The best order of 6 unequal ions in a linear harmonic trap

6 classical particles move on the x axis: 2 of kind A (charge q = 1, trap energy 0.5x²), 3 of kind B (charge q = 1, trap energy 2x²) and 1 of kind C (charge q = 4, trap energy 2x²). A pair at distance r adds qq′/r. Find the order in the ground state, and enclose its energy E₀.

Bounds, including the cost of other orders, are rounded outwards (lower ones down, upper ones up), and the closest rival's energy down and its slack up. Percentages come from the printed bounds.

Clusters first. Write each trap energy as kx²/2. The k total 18, so Lagrange's identity bounds the trap energy below by Σ_pairs kk′r²/36, and each pair can be minimized alone.
pair | number | energy | best r | minimum
AA | 1 | (1/36)r² + 1/r | 2.621 | 0.5724
AB | 6 | (1/9)r² + 1/r | 1.651 | 0.9086
AC | 2 | (1/9)r² + 4/r | 2.621 | 2.2894
BB | 3 | (4/9)r² + 1/r | 1.04 | 1.4422
BC | 3 | (4/9)r² + 4/r | 1.651 | 3.6342
So E₀ ≥ 25.83. The sum of a triple's three such pair energies has the minimum (certified as below) ABA 2.414 (×3), ACA 5.458 (×1), ABB 3.417 (×6), ABC 6.902 (×6), BBB 4.827 (×1), BBC 9.219 (×3). Each pair lies in 4 triples, and dividing the total by 4 gives E₀ ≥ 26.77. The 15 clusters of 4, divided by 6, give 27.78. The 6 clusters of 5, divided by 4, give 28.71.

In a fixed order each pair energy is convex in x′ − x, so it lies above its tangent at trial positions, a constant force qq′/r². The particles then decouple. With G the net force on one from the others, minimizing kx²/2 − Gx gives E ≥ E_trial − Σ (kx − G)²/(2k) for that whole order. Take AABBBC at −2.37, −1.51, −0.73, −0.18, 0.37, 1.51. For each later particle, a row gives the distance, the pair energy and the force on that particle.
A₁ | 0.86, 1.162791, 1.352 | 1.64, 0.609756, 0.372 | 2.19, 0.456621, 0.209 | 2.74, 0.364964, 0.133 | 3.88, 1.030928, 0.266
A₂ | 0.78, 1.282051, 1.644 | 1.33, 0.75188, 0.565 | 1.88, 0.531915, 0.283 | 3.02, 1.324503, 0.439
B₃ | 0.55, 1.818182, 3.306 | 1.1, 0.909091, 0.826 | 2.24, 1.785714, 0.797
B₄ | 0.55, 1.818182, 3.306 | 1.69, 2.366864, 1.401
B₅ | 1.14, 3.508772, 3.078
particle | G | kx | slack
A₁ | −2.332 | −2.37 | 0.00072
A₂ | −1.579 | −1.51 | 0.0024
B₃ | −2.913 | −2.92 | 6.1×10⁻⁶
B₄ | −0.627 | −0.72 | 0.0011
B₅ | 1.47 | 1.48 | 1.3×10⁻⁵
C₆ | 5.981 | 6.04 | 0.00044
The rows' pair energies sum to 3.62506 + 3.890349 + 4.512987 + 4.185046 + 3.508772, and the trap adds 9.913100. The minimum for AABBBC is therefore in [29.6306, 29.6354].

trial for AABBBC | lower | upper | gap/E₀
equal spacing 0.8 from −2.5, matched to the equilibrium | 22.6 | 31.2 | 29%
equilibrium rounded to 0.1 | 29.17 | 29.69 | 1.8%
equilibrium rounded to 0.01 | 29.6306 | 29.6354 | 0.016%
equilibrium rounded to 0.001 | 29.634760 | 29.634777 | 5.7×10⁻⁵%
Measured from the final upper bound, the cluster bounds leave 13%, 9.7%, 6.3% and 3.1%.

The closest rival, ABBBCA, taken at −2.01, −0.98, −0.42, 0.12, 1.15, 2.53, has the unbalanced forces 0.002, −0.115, 0.097, 0.054, −0.025, −0.013, so it can't go below its energy less its slack, 30.516 − 0.004 = 30.512. Certifying all 30 orders (up to reflection) at their equilibria, in interval arithmetic, took 0.04 s. The table has the lowest 14 and the highest two.
rank | order | spacings | E, at least
1 | AABBBC | 0.85, 0.79, 0.55, 0.55, 1.14 | 29.634773
2 | ABBBCA | 1.03, 0.57, 0.54, 1.03, 1.38 | 30.516
3 | ABABBC | 0.99, 0.51, 0.55, 0.54, 1.13 | 31.49
4 | ABBBAC | 1.02, 0.56, 0.52, 0.58, 1.05 | 31.51
5 | ABBABC | 1.01, 0.55, 0.50, 0.52, 1.11 | 32.00
6 | ABBCBA | 1.03, 0.57, 0.88, 0.87, 1.04 | 33.13
7 | ACBBAB | 1.37, 1.02, 0.53, 0.57, 0.51 | 33.18
8 | AACBBB | 0.82, 1.15, 0.94, 0.53, 0.58 | 33.30
9 | AABBCB | 0.84, 0.79, 0.55, 0.91, 0.87 | 33.62
10 | ACABBB | 1.34, 0.97, 0.54, 0.51, 0.57 | 34.03
11 | ACBABB | 1.36, 1.01, 0.52, 0.48, 0.55 | 34.10
12 | BABBAC | 0.50, 0.57, 0.51, 0.58, 1.04 | 34.19
13 | BAABBC | 0.48, 0.53, 0.54, 0.53, 1.12 | 34.36
14 | AABCBB | 0.83, 0.81, 0.88, 0.85, 0.57 | 34.68
29 | BACABB | 0.47, 0.89, 0.86, 0.47, 0.54 | 40.35
30 | BBAACB | 0.53, 0.45, 0.50, 0.87, 0.82 | 40.43
The first equilibrium's energy is at most 29.634774. So 29.634773 ≤ E₀ ≤ 29.634774, and the ground state is AABBBC. Any inequivalent order costs at least 0.88 more, about 3.0% of E₀.